The critical coupling of a confined well in two dimensions

(a) A particle in two dimensions is kept in r < 1, with ∂ψ/∂n = −2ψ at r = 1. It has H = p² − λv, with ħ = 1 and v = 1. Enclose the coupling λ₁ above which it has a negative level.
(b) Enclose the coupling λ₁ above which it has a negative level with angular momentum ℓ = 1. The rest is as in (a).
(c) Enclose the coupling λ₁ above which it has a negative level with angular momentum ℓ = 3. The rest is as in (a).

Bounds are rounded outwards (lower ones down, upper ones up), and β is rounded up. Gaps and percentages come from the rounded numbers as printed.

(a) The lowest state f is radial. Here ∇²f = f″ + f′/r, with weight r. The wall sets f′(1) = −2f(1). Let G invert f ↦ −∇²f; here Grⁿ = ((n + 4)/2 − rⁿ⁺²)/((n + 2)²). Then 1/λ₁ is the top eigenvalue of the positive Birman–Schwinger operator K = Gv. The trace of K is (Gv)(0) = 1/2, so λ₁ ≥ 2.

For f > 0 and g = Kf, −∇²g = vf, so Barta's inequality and the Rayleigh quotient of g give inf f/g ≤ λ₁ ≤ ∫vfg/∫vg². Integrals use ∫rⁿ = 1/(n + 2) with the weight.

With f = 1, vf = 1 and g = (1/4)h, where h = 2 − r².
  (2 − r²)(f/g − 2) = 2r² ≥ 0
  ∫vfh = 1 − 1/4 = 3/4
  ∫vh² = 2 − 1 + 1/6 = 7/6
So λ₁ ≥ 2 and λ₁ ≤ 4·(3/4)/(7/6) = 18/7 < 2.5714286.

With f = 2 − r², vf = 2 − r² and g = (1/16)h, where h = 13 − 8r² + r⁴.
  (13 − 8r² + r⁴)(f/g − 32/13) = 48r²/13 − 32r⁴/13 = r²(48/13 − 32r²/13) ≥ 0
  ∫vfh = 13 − 29/4 + 5/3 − 1/8 = 175/24
  ∫vh² = 169/2 − 52 + 15 − 2 + 1/10 = 228/5
So λ₁ ≥ 32/13 > 2.4615384 and λ₁ ≤ 16·(175/24)/(228/5) = 875/342 < 2.5584796.

With f = 13 − 8r² + r⁴, vf = 13 − 8r² + r⁴ and g = (1/36)h, where h = 184 − 117r² + 18r⁴ − r⁶.
  (184 − 117r² + 18r⁴ − r⁶)(f/g − 117/46) = 441r²/46 − 225r⁴/23 + 117r⁶/46 = (117/46)r²(r² − 25/13)² + 54r²/299 ≥ 0
  ∫vfh = 1196 − 2993/4 + 677/3 − 137/4 + 13/5 − 1/12 = 38501/60
  ∫vh² = 16928 − 10764 + 6771/2 − 1145/2 + 279/5 − 3 + 1/14 = 632091/70
So λ₁ ≥ 117/46 > 2.5434782 and λ₁ ≤ 36·(38501/60)/(632091/70) < 2.5582425.

By the trace, K's other eigenvalues are at most 1/2 − 210697/539014 ≤ 0.11 = β. This f has ∫vf² = 169/2 − 52 + 15 − 2 + 1/10 = 228/5, and Temple's inequality for K gives λ₁ ≥ (∫vfg − β∫vf²)/(∫vg² − β∫vfg) = (38501/2160 − 0.11·(228/5))/(210697/30240 − 0.11·(38501/2160)) > 2.5582311.

So 2.5582311 ≤ λ₁ ≤ 2.5582425, a gap of 0.00045% of λ₁ itself. Numerically (uncertified) λ₁ ≈ 2.55823776. On the same scale the lower bounds 2.0000000, 2.0000000, 2.4615384, 2.5434782 and 2.5582311 miss it by 22%, 22%, 3.8%, 0.58% and 0.00026%, and the upper bounds 2.5714286, 2.5584796 and 2.5582425 by 0.52%, 0.0095% and 0.00019%.

(b) Writing ψ = re^(iθ)f(r) makes f a radial function in 4 dimensions, with ∇²f = f″ + 3f′/r and weight r³. The wall sets f′(1) = −3f(1). Let G invert f ↦ −∇²f; here Grⁿ = ((n + 5)/3 − rⁿ⁺²)/((n + 2)(n + 4)). The trace of K is (Gv)(0) = 5/24, so λ₁ ≥ 24/5 = 4.8.

Integrals use ∫rⁿ = 1/(n + 4) with the weight.

With f = 1, vf = 1 and g = (1/24)h, where h = 5 − 3r².
  (5 − 3r²)(f/g − 24/5) = 72r²/5 ≥ 0
  ∫vfh = 5/4 − 1/2 = 3/4
  ∫vh² = 25/4 − 5 + 9/8 = 19/8
So λ₁ ≥ 24/5 = 4.8 and λ₁ ≤ 24·(3/4)/(19/8) = 144/19 < 7.57895.

With f = 5 − 3r², vf = 5 − 3r² and g = (1/8)h, where h = 6 − 5r² + r⁴.
  (3 − r²)(2 − r²)(f/g − 20/3) = 28r²/3 − 20r⁴/3 = r²(28/3 − 20r²/3) ≥ 0
  ∫vfh = 15/2 − 43/6 + 5/2 − 3/10 = 38/15
  ∫vh² = 9 − 10 + 37/8 − 1 + 1/12 = 65/24
So λ₁ ≥ 20/3 > 6.66666 and λ₁ ≤ 8·(38/15)/(65/24) = 2432/325 < 7.48308.

With f = 6 − 5r² + r⁴, vf = 6 − 5r² + r⁴ and g = (1/144)h, where h = 119 − 108r² + 30r⁴ − 3r⁶.
  (119 − 108r² + 30r⁴ − 3r⁶)(f/g − 29/4) = 5/4 + 63r² − 147r⁴/2 + 87r⁶/4 = (87/4)r²(r² − 49/29)² + 5/4 + 105r²/116 ≥ 0
  ∫vfh = 357/2 − 1243/6 + 839/8 − 138/5 + 15/4 − 3/14 = 43801/840
  ∫vh² = 14161/4 − 4284 + 4701/2 − 3597/5 + 129 − 90/7 + 9/16 = 562271/560
So λ₁ ≥ 29/4 = 7.25 and λ₁ ≤ 144·(43801/840)/(562271/560) < 7.47842.

By the trace, K's other eigenvalues are at most 5/24 − 562271/4204896 ≤ 0.075 = β. This f has ∫vf² = 9 − 10 + 37/8 − 1 + 1/12 = 65/24, and Temple's inequality for K gives λ₁ ≥ (∫vfg − β∫vf²)/(∫vg² − β∫vfg) = (43801/120960 − 0.075·(65/24))/(562271/11612160 − 0.075·(43801/120960)) > 7.47730.

So 7.47730 ≤ λ₁ ≤ 7.47842, a gap of 0.015% of λ₁ itself. Numerically (uncertified) λ₁ ≈ 7.478157. On the same scale the lower bounds 4.80000, 4.80000, 6.66666, 7.25000 and 7.47730 miss it by 36%, 36%, 11%, 3.1% and 0.011%, and the upper bounds 7.57895, 7.48308 and 7.47842 by 1.3%, 0.066% and 0.0035%.

(c) Writing ψ = r³e^(3iθ)f(r) makes f a radial function in 8 dimensions, with ∇²f = f″ + 7f′/r and weight r⁷. The wall sets f′(1) = −5f(1). Let G invert f ↦ −∇²f; here Grⁿ = ((n + 7)/5 − rⁿ⁺²)/((n + 2)(n + 8)). The trace of K is (Gv)(0) = 7/80, so λ₁ ≥ 80/7 > 11.428.

Integrals use ∫rⁿ = 1/(n + 8) with the weight.

With f = 1, vf = 1 and g = (1/80)h, where h = 7 − 5r².
  (7 − 5r²)(f/g − 80/7) = 400r²/7 ≥ 0
  ∫vfh = 7/8 − 1/2 = 3/8
  ∫vh² = 49/8 − 7 + 25/12 = 29/24
So λ₁ ≥ 80/7 > 11.428 and λ₁ ≤ 80·(3/8)/(29/24) = 720/29 < 24.828.

With f = 7 − 5r², vf = 7 − 5r² and g = (1/80)h, where h = 31 − 35r² + 10r⁴.
  (31 − 35r² + 10r⁴)(f/g − 18) = 2 + 230r² − 180r⁴ = r²(230 − 180r²) + 2 ≥ 0
  ∫vfh = 217/8 − 40 + 245/12 − 25/7 = 667/168
  ∫vh² = 961/8 − 217 + 615/4 − 50 + 25/4 = 105/8
So λ₁ ≥ 18 and λ₁ ≤ 80·(667/168)/(105/8) = 10672/441 < 24.200.

With f = 31 − 35r² + 10r⁴, vf = 31 − 35r² + 10r⁴ and g = (1/720)h, where h = 1039 − 1395r² + 630r⁴ − 100r⁶.
  (1039 − 1395r² + 630r⁴ − 100r⁶)(f/g − 107/5) = 427/5 + 4653r² − 6282r⁴ + 2140r⁶ = r²(1 − r²)(4142 − 2140r²) + 511r² + 427/5 ≥ 0
  ∫vfh = 32209/8 − 7961 + 78745/12 − 19550/7 + 1225/2 − 500/9 = 197213/504
  ∫vh² = 1079521/8 − 289881 + 1085055/4 − 982750/7 + 168975/4 − 7000 + 500 = 653731/56
So λ₁ ≥ 107/5 = 21.4 and λ₁ ≤ 720·(197213/504)/(653731/56) < 24.134.

So 21.400 ≤ λ₁ ≤ 24.134, a gap of 11% of λ₁ itself. Numerically (uncertified) λ₁ ≈ 24.1250. On the same scale the lower bounds 11.428, 11.428, 18.000 and 21.400 miss it by 53%, 53%, 25% and 11%, and the upper bounds 24.828, 24.200 and 24.134 by 2.9%, 0.31% and 0.037%.